The 5fφ level of ClH¹⁷⁺ at R = 1.5 bohr

An electron in ℝ³ has H = −½Δ − 17/r_A − 1/r_B in atomic units, with A and B fixed 1.5 apart. In ξ = (r_A+r_B)/1.5 and η = (r_B−r_A)/1.5, 5fφ has axial angular momentum m = 3, one node in ξ and no node in η. We enclose the 5fφ eigenvalue E.

Bounds are rounded outwards (lower ones down, upper ones up). Gaps and percentages come from the printed numbers, unless stated otherwise.

At R = 0 the level is the 5f state of charge 18, at −162/25. At large R, 5fφ becomes A's n = 5 parabolic state with n₁ = 1, n₂ = 0, at −289/50.

With E = −(8/9)p², 2r_Ar_B(H−E) splits into
X = −∂(ξ²−1)∂ + 9/(ξ²−1) + p²(ξ²−1) − 27ξ on ξ > 1 and Y = −∂(1−η²)∂ + 9/(1−η²) + p²(1−η²) − 24η on |η| < 1.
Let α be X's second eigenvalue, and β Y's lowest. Both grow with p, and they cancel at the p of 5fφ. So any p and λ with α ≥ λ ≥ −β prove E ≥ −(8/9)p², and the reverse inequalities prove the reverse.

For a lower bound take p = 2.65 and λ = −10.5, and put ν = 27/2p = 270/53 and x = 5.3(ξ−1). Expand in Laguerre functions, f = x^(3/2) e^(−x/2) Σ cₖLₖ⁽³⁾(x), whose squared norms go as the binomials C(k+3,3). X is the diagonal 10.6(k+2) − ν(ν−1) − 27, plus D†D with D = x d/dx + x/2 − 217/53, minus 23.85/(x+10.6). D†D is a sum of squares that link neighbouring k. The last term is −9/4 plus more squares, since f²x/(x+10.6) is the minimum of (f−d)² + xd²/10.6 over a second series d with coefficients dₖ. Dropping the squares that reach k ≥ 3 can only lower X + 10.5. It leaves a diagonal tail ≥ 13.3 and this form, exact in the proof and rounded here:
−18.41c₀² − 31.23c₁² + 27.92c₂² + (2.594c₀ + 4c₁)² + 4(1.594c₁ + 5c₂)² + 2.25(c₀ − d₀)² + 9(c₁ − d₁)² + 22.5(c₂ − d₂)² + 0.8491(d₀ − d₁)² + 4.245(d₁ − d₂)².
Gaussian elimination, here and below on the exact form, gives the pivots 3.10 (d₀), −11.1 (c₀), 13.9 (d₁), 7.07 (c₁), 24.2 (d₂), 3.03 (c₂). Each negative one counts an eigenvalue under λ, and with one negative pivot, α ≥ −10.5.

On series Σ (2l+1)uₗPₗ⁽³⁾(η) of associated Legendre functions, Y − 10.5 has the form Σ C(l+3,6)[(2l+1)(l²+l−34.5)uₗ² + 24(l+4)(uₗ−uₗ₊₁)² + 7.0225(l+4)(l+5)(uₗ−uₗ₊₂)²/(2l+3)]. Dropping the squares that reach l ≥ 9 leaves a tail ≥ 55.5 and this symmetric 6×6 band matrix:
l | diagonal | to l+1 | to l+2 | pivot
3 | 54.20 | −168 | −43.70 | 54.2
4 | 920.3 | −1344 | −321.8 | 399
5 | 7411 | −6048 | −1361 | 1897
6 | 39046 | −20160 | −4326 | 11152
7 | 144686 | −55440 | – | 86060
8 | 354291 | – | – | 303103
With no negative pivot, β ≥ 10.5 and E ≥ −(8/9)(2.65)² ≥ −6.243.

For an upper bound keep every square, but set the coefficients with k ≥ 3 or l ≥ 9 to zero, which can only raise α and β. At p = 2.63, λ = −10.7 and ν = 1350/263, X + 10.7 gives
−18.73c₀² − 32.82c₁² + 23.15c₂² + (2.633c₀ + 4c₁)² + 4(1.633c₁ + 5c₂)² + 10(0.6331c₂)² + 2.25(c₀ − d₀)² + 9(c₁ − d₁)² + 22.5(c₂ − d₂)² + 0.8555(d₀ − d₁)² + 4.278(d₁ − d₂)² + 12.83d₂²,
with pivots 3.11 (d₀), −11.2 (c₀), 13.9 (d₁), 6.18 (c₁), 36.9 (d₂), −24.2 (c₂), so α < −10.7. Y − 10.7 gives Σ C(l+3,6)[(2l+1)(l²+l−34.7)uₗ² + 24(l+4)(uₗ−uₗ₊₁)² + 6.9169(l+4)(l+5)(uₗ−uₗ₊₂)²/(2l+3)], which is about −40348 at (u₃, u₄, u₅, u₆, u₇, u₈) = (200, 60, 15, 3, 1, 0). So β < 10.7 and E < −6.148.

Keeping N Laguerre and L Legendre terms, and tuning p, gives these bounds on E. The spreads are the distances between the two bounds on α, and on β, at the true p.
N | L | α spread | β spread | lower | upper | gap/(−E) | time
0 | 0 | – | – | −14.8 | none | – | 5 ms
3 | 2 | 0.05 | 18 | −10.4 | −5.8 | 74% | 7 ms
3 | 4 | 0.05 | 2 | −6.54 | −6.19 | 5.6% | 7 ms
3 | 6 | 0.05 | 0.01 | −6.2158 | −6.2062 | 0.15% | 6 ms
4 | 8 | 0.0001 | 2×10⁻⁵ | −6.209433 | −6.209410 | 0.00037% | 6 ms
5 | 10 | 2×10⁻⁶ | 2×10⁻⁸ | −6.20941791 | −6.20941757 | 5.5×10⁻⁶% | 9 ms
The first row, with no squares, solves 12p + 13.5/p − 182.25/p² = 41.25. With long cuts but one whole group of squares omitted, the bound is −9.52 without 24(1−η) (53% too low), −7.34 without D†D (18% too low), −7.30 without p²(1−η²) (18% too low) and −6.34 without the differences of the dₖ (2.1% too low).

Uncertified, the eigenfunctions of X and Y for 5fφ have ⟨ξ⟩ = 2.180, ⟨ξ²⟩ = 5.473, ⟨η⟩ = 0.500 and ⟨η²⟩ = 0.304. So ⟨1/r_A⟩ = (4/3)(2.180 + 0.500)/(5.473 − 0.304) = 0.691, ⟨1/r_B⟩ = (4/3)(2.180 − 0.500)/(5.473 − 0.304) = 0.433. Their unrounded values give ⟨−½Δ⟩ = 5.97 and, by the virial theorem, dE/dR = 0.16.

Changing the number of ξ nodes from 1, cuts that reach a gap of 0.01% before rounding give:
level | ξ, η nodes | p | N | L | E
4fφ | 0, 0 | 3.3 | 3 | 7 | [−9.6022, −9.6015]
5fφ | 1, 0 | 2.6 | 4 | 7 | [−6.2096, −6.2094]
6fφ | 2, 0 | 2.2 | 5 | 7 | [−4.3431, −4.3429]
7fφ | 3, 0 | 1.9 | 7 | 6 | [−3.2074, −3.2071]
8fφ | 4, 0 | 1.7 | 10 | 6 | [−2.4651, −2.4649]
Written as −324/(2(n−δ)²), their midpoints have the quantum defects δ ≈ −0.108, −0.108, −0.107, −0.107 and −0.107.